Ising model on the hexagonal diamond lattice, with J₁, J₁′, J₂, W and h

The infinite hexagonal diamond lattice has sites (1,0,−1), (0,0,0), (0,0,3), (1,0,4), repeated with periods (1,1,0), (−1,2,0) and (0,0,8), with metric R² = 8x² + 8xy + 8y² + z². Each site has a spin σ = ±1, and H = Σ J σᵢσⱼ + Σ W σᵢσⱼσₖ − Σ h σᵢ, counting each pair once, with couplings labelled by symmetry class. W acts on every image of the triangle (1,0,−1), (0,0,0), (0,0,3) (3 per site).

class | R² | example | pairs per site
1 | 9 | (1,0,−1) to (0,0,0), Δz = ±1 | 3/2
1′ | 9 | (0,0,0) to (0,0,3), Δz = ±3 | 1/2
2 | 24 | (0,0,0) to (1,1,0), Δz = 0 | 3

Bound the ground-state energy per site, E₀, for (J₁, J₁′, J₂, W, h) = (−8, −1, 5, 2, 18), (4, 2, 3, 1, 19) and (3, −1, 1, −1, 1).

With spatial averages M = ⟨σ⟩, C = ⟨σᵢσⱼ⟩ and T = ⟨σᵢσⱼσₖ⟩, the energy per site is E = (3/2)J₁C₁ + (1/2)J₁′C₁′ + 3J₂C₂ + 3WT − hM. An inequality that holds in every state of a small cluster can be averaged over all the cluster's symmetry images. That makes it a linear constraint on these moments in any configuration, periodic or not. Below, a, b, c, … are the values on a cluster's sites, in order, and brackets give the classes of their pairs. Each step adds a constraint that the last optimum violates, and minimizes E again. The steps were picked from a wider search, with the final certificate known.

For (−8, −1, 5, 2, 18), E = −18M − 12C₁ − (1/2)C₁′ + 15C₂ + 6T. Term by term, E ≥ −103/2 at the moments (M, C₁, C₁′, C₂, T) = (1, 1, 1, −1, −1).
On the pair a (0,0,0), b (1,1,0) [in class 2], L₁ = ⟨(1−a)(1−b)⟩ = 1 − 2M + C₂ ≥ 0. It was −2 at the last optimum; now linear programming gives E ≥ −67/2 at (0, 1, 1, −1, −1).
On the triangle a (1,0,−1), b (0,0,0), c (1,1,0) [ab, ac in class 1; bc in 2], ⟨(b+c−a)²⟩ = 3 − 4C₁ + 2C₂ ≥ 1, as the sum is odd, so L₂ = 1 − 2C₁ + C₂ ≥ 0. It was −2; now E ≥ −43/2 at (1, 1, 1, 1, −1).
On (1,0,−1), (0,0,0), (0,0,3) [bc in class 1′; abc in T], ⟨(1−a)(1−b)(1+c) + (1−a)(1+b)(1−c)⟩ = 2 − 2M − 2C₁′ + 2T, so L₃ = 1 − M − C₁′ + T ≥ 0. It was −2; now E ≥ −21 at (0, 0, 0, −1, −1).
On (2,−1,0), (0,0,0), (1,1,0) [all pairs in class 2], (a+b+c)² ≥ 1 gives L₄ = 1 + 3C₂ ≥ 0. It was −2; now E ≥ −125/6 at (1/3, 1/3, −1/3, −1/3, −1).
On (1,0,−1), (0,0,0), (0,0,3) [ab in class 1; abc in T], ⟨(1−a)(1+b)(1−c) + (1+a)(1−b)(1−c)⟩ = 2 − 2M − 2C₁ + 2T, so L₅ = 1 − M − C₁ + T ≥ 0. It was −2/3; now E ≥ −103/6 at (1/3, 1/3, 1/3, −1/3, −1/3).
On the tetrahedron a (1,0,−1), b (2,−1,0), c (0,0,0), d (1,1,0) [ab, ac, ad in 1; bc, bd, cd in 2], ⟨(b+c+d−a−1)²⟩ = 5 − 4M − 6C₁ + 6C₂ ≥ 1, so L₆ = 2 − 2M − 3C₁ + 3C₂ ≥ 0. It was −2/3; now E ≥ −283/18 at (1/3, 1/9, 1/9, −1/3, −5/9).
On the tetrahedron a (0,−1,−1), b (1,0,−1), c (0,0,0), d (0,0,3), add these lines, whose means follow the arrows:
  c − (a + b + d) → −2M
  −(ac + bc) → −2C₁
  −cd → −C₁′
  ab → C₂
  acd + bcd → 2T
Over 2⁴ states the least sum is −2, so L₇ = 2 − 2M − 2C₁ − C₁′ + C₂ + 2T ≥ 0. It was −4/9; now E ≥ −31/2 at (1/3, 1/9, −1/3, −1/3, −5/9).
On the centred tetrahedron a (1,0,−4), b (1,0,−1), c (2,−1,0), d (0,0,0), e (1,1,0), add:
  −a → −M
  −(bc + bd + be) → −3C₁
  cd + ce + de → 3C₂
  abc + abd + abe → 3T
Over 2⁵ states the least sum is −2, so L₈ = 2 − M − 3C₁ + 3C₂ + 3T ≥ 0. It was −4/3; now E ≥ −14 at (1/2, 1/3, 0, 0, −1/6).
The certificate is E + 14 = (41/8)L₁ + (13/8)L₅ + 2L₆ + (1/2)L₇ + (9/8)L₈, in which no term is negative. From above, a search of periodic cells suggests σ = −1 only at (2,1,−1), (0,0,0), (0,3,3), (0,2,4), with periods (0,0,8), (2,2,0), (−2,4,0) (16-site cell). Per cell 8 of 24, 4 of 8 and 24 of 48 pairs are antiparallel, which matches the optimum, so E₀ = −14.
Relative to the ordering energy (a uniformly random configuration’s energy minus this one’s), 14, the gap went 268%, 139%, 54%, 50%, 49%, 23%, 12%, 11%, 0, and dropping one constraint reopens it to 49% (L₁), 9.3% (L₅), 7.1% (L₆), 1.2% (L₇) or 11% (L₈). As C₁ = 1/3 + (1/2)L₁ − (1/2)L₅ − (1/3)L₆ + (1/6)L₈, any configuration within ε of E₀ has 1/3 − (4/13)ε ≤ C₁ ≤ 1/3 + (4/27)ε.

For (4, 2, 3, 1, 19), E = −19M + 6C₁ + C₁′ + 9C₂ + 3T. With L₁ to L₈, E ≥ −20 at (1, −1, −1, 1, −1).
On (0,0,0), (0,0,3) [in class 1′], L₉ = ⟨(1−a)(1−b)⟩ = 1 − 2M + C₁′ ≥ 0. It was −2; now E ≥ −56/3 at (1/3, −1, −1/3, −1/3, −1).
On the sites of L₂, (a+b+c)² ≥ 1 gives L₁₀ = 1 + 2C₁ + C₂ ≥ 0. It was −4/3; now E ≥ −244/17 at (7/17, −7/17, −3/17, −3/17, −13/17).
On (1,0,−1), (0,0,0) [in class 1], L₁₁ = ⟨(1−a)(1−b)⟩ = 1 − 2M + C₁ ≥ 0. It was −4/17; now E ≥ −40/3 at (1/3, −1/3, −1/3, −1/3, −5/9).
On the sites of L₆, ⟨(a+b+c+d−1)²⟩ = 5 − 8M + 6C₁ + 6C₂ ≥ 1, so L₁₂ = 2 − 4M + 3C₁ + 3C₂ ≥ 0. It was −4/3; now E ≥ −11 at (1/2, 0, 0, 0, −1/2).
On the sites of L₈, add:
  −(c + d + e) → −3M
  −ab → −C₁′
  cd + ce + de → 3C₂
  abc + abd + abe → 3T
Over 2⁵ states the least sum is −2, so L₁₃ = 2 − 3M − C₁′ + 3C₂ + 3T ≥ 0. It was −1; now E ≥ −10 at (1/2, 0, 0, 0, −1/6).
The certificate is E + 10 = (3/2)L₁ + 2L₉ + (3/2)L₁₁ + (3/2)L₁₂ + L₁₃. Take σ = −1 only at (0,2,−1), (0,0,0), (3,0,3), (1,0,4), with periods (0,0,8), (2,2,0), (−2,4,0) (16-site cell). Per cell 12 of 24, 4 of 8 and 24 of 48 pairs are antiparallel, which matches the optimum, so E₀ = −10.
Relative to the ordering energy, 10, the gap went 100%, 87%, 44%, 33%, 10%, 0, and dropping one constraint reopens it to 4.0% (L₁), 20% (L₉), 4.0% (L₁₁), 20% (L₁₂) or 10% (L₁₃). For general couplings the multipliers are (6J₂ + 3h − 9J₁ − 3J₁′ − 21W)/8 on L₁, (J₁′ + 2W)/2 on L₉, (3J₁ − 3J₁′ − 18J₂ + 3W + 3h)/8 on L₁₁, (3J₁ + J₁′ + 6J₂ − W − h)/8 on L₁₂ and W on L₁₃. Varying h alone, the proof holds for 15 ≤ h ≤ 31. Below 15 the structure is beaten by σ = −1 only where 2x + z ≡ 0, 1 mod 5 (20-site cell), with moments (1/5, −1/15, −3/5, −1/3, −1/3). Above 31 it is beaten by σ = −1 only where 2x + z ≡ 0 mod 5 (20-site cell), with moments (3/5, 1/5, 1/5, 1/5, −1/5).

For (3, −1, 1, −1, 1), E = −M + (9/2)C₁ − (1/2)C₁′ + 3C₂ − 3T. With L₁ to L₁₃, E ≥ −6 at (0, −1/3, 1, −1/3, 1).
On the sites of L₇, add:
  a + b + c − d → 2M
  ac + bc → 2C₁
  −cd → −C₁′
  ab → C₂
  −(acd + bcd) → −2T
Over 2⁴ states the least sum is −2, so L₁₄ = 2 + 2M + 2C₁ − C₁′ + C₂ − 2T ≥ 0. It was −2; now E ≥ −5 at (1/5, −3/5, −3/5, 1/5, 1).
On the sites of L₈, add:
  −a → −M
  bc + bd + be → 3C₁
  cd + ce + de → 3C₂
  −(abc + abd + abe) → −3T
Over 2⁵ states the least sum is −2, so L₁₅ = 2 − M + 3C₁ + 3C₂ − 3T ≥ 0. It was −12/5; now E ≥ −17/5 at (1/5, −3/5, 1, 1/5, 1/5).
On a (3,−1,−1), b (1,0,−1), c (−1,1,−1), d (2,1,−1), e (0,2,−1), f (1,3,−1), g (2,−1,0), k (0,0,0), l (3,0,0), m (1,1,0), o (−1,2,0), p (2,2,0), r (0,3,0), add:
  −2(a + b + c + d + e + f + g + k + l + o + p + r) − 4m → −28M
  3(bg + bk + dl + dp + eo + er) + 2(ag + al + bm + ck + co + dm + em + fp + fr) → 36C₁
  2(gk + lp + or) + ab + ad + bc + ce + df + ef + gm + km + lm + mo + mp + mr → 18C₂
Over 2¹³ states the least sum is −22, so L₁₆ = 11 − 14M + 18C₁ + 9C₂ ≥ 0. It was −4/5; now E ≥ −71/21 at (1/7, −5/7, 13/21, 3/7, 1/3).
On the sites of L₈, add:
  2b + c + d + e − 2a → 3M
  2(bc + bd + be) → 6C₁
  −ab → −C₁′
  cd + ce + de → 3C₂
  −(abc + abd + abe) → −3T
Over 2⁵ states the least sum is −4, so L₁₇ = 4 + 3M + 6C₁ − C₁′ + 3C₂ − 3T ≥ 0. It was −4/21; now E ≥ −37/11 at (2/11, −7/11, 9/11, 1/3, 10/33).
On a cluster of 14 sites, optimized weights (not listed), checked on all 2¹⁴ states, give L₁₈ = 25 + 5M + 25C₁ − 9C₁′ + 11C₂ − 25T ≥ 0. It was −14/11; now E ≥ −235/71 at (11/71, −119/213, 67/71, 29/213, 41/213).
The certificate is E + 235/71 = (3/71)L₁₄ + (77/142)L₁₅ + (5/71)L₁₆ + (11/142)L₁₇ + (3/71)L₁₈. Take σ = −1 only where 2x − 5y ≡ 0, 3, 11, 14, 15, 23 mod 24 (32-site cell). Per cell 36 of 48, 0 of 16 and 40 of 96 pairs are antiparallel, and the moments are (1/4, −1/2, 1, 1/6, 1/4), so −235/71 ≤ E₀ ≤ −13/4. The gap, (3/71)·(1/6) + (11/142)·(1/2) + (3/71)·(1/3) = 17/284, comes from L₁₄ = 1/6, L₁₇ = 1/2 and L₁₈ = 1/3. The search did not close it.
Relative to the ordering energy, 13/4, the gap went 85%, 54%, 4.6%, 4.0%, 3.5%, 1.8%, and dropping one constraint widens it to 1.9% (L₁₄), 38% (L₁₅), 3.2% (L₁₆), 2.0% (L₁₇) or 3.5% (L₁₈). The simpler choice of σ = −1 only where x − y ≡ 0, 4 mod 9 (12-site cell) has moments (1/3, −1/3, 1, 1/9, 1/3), so the certificate's nonzero terms are L₁₄ = 4/9, L₁₆ = 4/3, L₁₇ = 4/3 and L₁₈ = 20/9, and it lies (3/71)·(4/9) + (5/71)·(4/3) + (11/142)·(4/3) + (3/71)·(20/9) = 22/71 above the lower bound.

The searches whose results were kept took 2 s.